Ternary alloy on the bcc lattice: how to share the energy among clusters

The infinite bcc lattice consists of the integer points (x, y, z) with all three coordinates even or all odd, with metric R² = x² + y² + z². Each site holds an atom X, Y or Z. An X or Y has the energy −μ, and a pair of them has V, labelled by its symmetry class and species. Z has no energy.

class | R² | example | pairs per site
1 | 3 | (0,0,0) to (1,1,1) | 4
2 | 4 | (0,0,0) to (2,0,0) | 3

Bound the ground-state energy per site, E₀, for (V₁_XX, V₁_YY, V₁_XY, V₂_XX, V₂_YY, V₂_XY, μ_X, μ_Y) = (3, 3, −1, −1, 3, 3, 3, 3), (4, −2, −2, 1, 3, −2, 1, 11) and (3, 3, 1, 2, 1, 2, 4, 12).

With θ and P the fractions of sites and of ordered pairs that hold those species, the energy per site is E = 4V₁_XX P₁_XX + 4V₁_YY P₁_YY + 8V₁_XY P₁_XY + 3V₂_XX P₂_XX + 3V₂_YY P₂_YY + 6V₂_XY P₂_XY − μ_X θ_X − μ_Y θ_Y. If a cluster's energy ε averages to E over its symmetry images, then E₀ ≥ min ε. Equal shares divide each coefficient by the number of such terms in the cluster. Optimized shares, from a linear program, move weight between terms that are congruent under the lattice's symmetries. Consistent marginals also allow differences of congruent products that are not in H, which average to zero too. Every bound is checked exactly on all states. The clusters need not be nested, and a site's letter also stands for its value.

sites | cluster | terms in θ_X, θ_Y, P₁_XX, P₁_YY, P₁_XY, P₂_XX, P₂_YY, P₂_XY | states up to symmetry
4 | a (0,0,0), b (2,0,0), c (1,−1,1), d (1,1,1) | 4, 4, 4, 4, 8, 2, 2, 4 | 21
6 | a (1,1,−1), b (0,0,0), c (2,0,0), d (0,2,0), e (2,2,0), f (1,1,1) | 6, 6, 8, 8, 16, 5, 5, 10 | 126
7 | a (0,0,0), b (0,2,0), c (2,2,0), d (1,1,1), e (0,0,2), f (2,0,2), g (2,2,2) | 7, 7, 6, 6, 12, 6, 6, 12 | 276
9 | a (0,0,0), b (2,0,0), c (0,2,0), d (2,2,0), e (1,1,1), f (0,0,2), g (2,0,2), k (0,2,2), l (2,2,2) | 9, 9, 8, 8, 16, 12, 12, 24 | 801

The 4-site cluster can be checked by hand. The table below lists its states up to symmetry, with their sums of the terms in θ_X, θ_Y, P₁_XX, P₁_YY, P₁_XY, P₂_XX, P₂_YY, P₂_XY, and their energies.
For (3, 3, −1, −1, 3, 3, 3, 3), equal shares for (θ_X, θ_Y, P₁_XX, P₁_YY, P₁_XY, P₂_XX, P₂_YY, P₂_XY) are (−3/4, −3/4, 3, 3, −1, −3/2, 9/2, 9/2), which gives ε₁ ≥ −23/4.
For (4, −2, −2, 1, 3, −2, 1, 11), equal shares are (−1/4, −11/4, 4, −2, −2, 3/2, 9/2, −3), which gives ε₂ ≥ −15.
For (3, 3, 1, 2, 1, 2, 4, 12), equal shares are (−1, −3, 3, 3, 1, 3, 3/2, 3), which gives ε₃ ≥ −9/2.

abcd | sums of its terms | 4ε₁ | 4ε₂ | 2ε₃
ZZZZ | 0, 0, 0, 0, 0, 0, 0, 0 | 0 | 0 | 0
ZZZX | 1, 0, 0, 0, 0, 0, 0, 0 | −3 | −1 | −2
ZZZY | 0, 1, 0, 0, 0, 0, 0, 0 | −3 | −11 | −6
ZZXX | 2, 0, 0, 0, 0, 1, 0, 0 | −12 | 4 | 2
ZZXY | 1, 1, 0, 0, 0, 0, 0, 1 | 12 | −24 | −2
ZZYY | 0, 2, 0, 0, 0, 0, 1, 0 | 12 | −4 | −9
ZXZX | 2, 0, 1, 0, 0, 0, 0, 0 | 6 | 14 | 2
ZXZY | 1, 1, 0, 0, 1, 0, 0, 0 | −10 | −20 | −6
ZXXX | 3, 0, 2, 0, 0, 1, 0, 0 | 9 | 35 | 12
ZXXY | 2, 1, 1, 0, 1, 0, 0, 1 | 17 | −17 | 4
ZXYY | 1, 2, 0, 0, 2, 0, 1, 0 | 1 | −21 | −7
ZYZY | 0, 2, 0, 1, 0, 0, 0, 0 | 6 | −30 | −6
ZYXX | 2, 1, 0, 0, 2, 1, 0, 0 | −23 | −23 | 0
ZYXY | 1, 2, 0, 1, 1, 0, 0, 1 | 17 | −51 | 0
ZYYY | 0, 3, 0, 2, 0, 0, 1, 0 | 33 | −31 | −3
XXXX | 4, 0, 4, 0, 0, 2, 0, 0 | 24 | 72 | 28
XXXY | 3, 1, 2, 0, 2, 1, 0, 1 | 16 | −4 | 16
XXYY | 2, 2, 0, 0, 4, 1, 1, 0 | −16 | −32 | 1
XYXY | 2, 2, 1, 1, 2, 0, 0, 2 | 40 | −56 | 12
XYYY | 1, 3, 0, 2, 2, 0, 1, 1 | 40 | −60 | 5
YYYY | 0, 4, 0, 4, 0, 0, 2, 0 | 72 | −40 | 6

For (3, 3, −1, −1, 3, 3, 3, 3), take species Y where x + y + z ≡ 0 mod 4; species Z for 2; otherwise species X (4-site cell). Its moments (θ_X, θ_Y, P₁_XX, P₁_YY, P₁_XY, P₂_XX, P₂_YY, P₂_XY) are (1/2, 1/4, 0, 0, 1/4, 1/2, 0, 0), so E₀ ≤ −23/4. The table gives a lowest state of each cluster under equal shares, and its lower bounds. Gaps, in brackets, are relative to the ordering energy (a uniformly random configuration’s energy minus this one’s), 22/9 + 23/4 = 295/36. Consistent marginals gain nothing over optimized shares on these clusters. An entry “same” repeats the bound to its left.

sites | lowest state | equal | optimized
4 | ZYXX | −23/4 | same
6 | YXXXXY | −38/5 (23%) | −23/4
7 | XXXYXXX | −10 (52%) | −23/4
9 | XXXXYXXXX | −10 (52%) | −23/4

So E₀ = −23/4. On 6 sites equal shares pick YXXXXY, which, averaged over the cluster's symmetries, gives ⟨aˣbʸ⟩ = 0 but ⟨aʸbˣ⟩ = 1 (aˣ is 1 if a holds X, and otherwise 0), although these are congruent.

For (4, −2, −2, 1, 3, −2, 1, 11), take species X where x + y + z ≡ 0 mod 4; otherwise species Y (4-site cell). Its moments are (1/4, 3/4, 0, 1/2, 1/4, 0, 1/2, 1/4), so E₀ ≤ −15. Gaps, in brackets, are relative to the ordering energy, −44/9 + 15 = 91/9. Consistent marginals gain nothing over optimized shares on these clusters.

sites | lowest state | equal | optimized
4 | XYYY | −15 | same
6 | YXYYXY | −56/3 (36%) | −15
7 | XYXYYXY | −145/7 (57%) | −50/3 (16%)
9 | XYYXYYXXY | −185/9 (55%) | −50/3 (16%)

So E₀ = −15.

For (3, 3, 1, 2, 1, 2, 4, 12), take species Y where x ≡ 0 mod 2; otherwise species Z (2-site cell). Its moments are (0, 1/2, 0, 0, 0, 0, 1/2, 0), so E₀ ≤ −9/2. Gaps, in brackets, are relative to the ordering energy, 5/9 + 9/2 = 91/18. Consistent marginals gain nothing over optimized shares on these clusters.

sites | lowest state | equal | optimized
4 | ZZYY | −9/2 | same
6 | ZYYYYZ | −28/5 (22%) | −9/2
7 | YYYZYYY | −51/7 (55%) | −9/2
9 | YYYYZYYYY | −23/3 (63%) | −9/2

So E₀ = −9/2. On 6 sites equal shares pick ZYYYYZ, which gives ⟨bʸ⟩ = 1 but ⟨aʸ⟩ = 0.

The linear programs for the two largest clusters took 0.1 s on 7 sites and 0.3 s on 9 sites.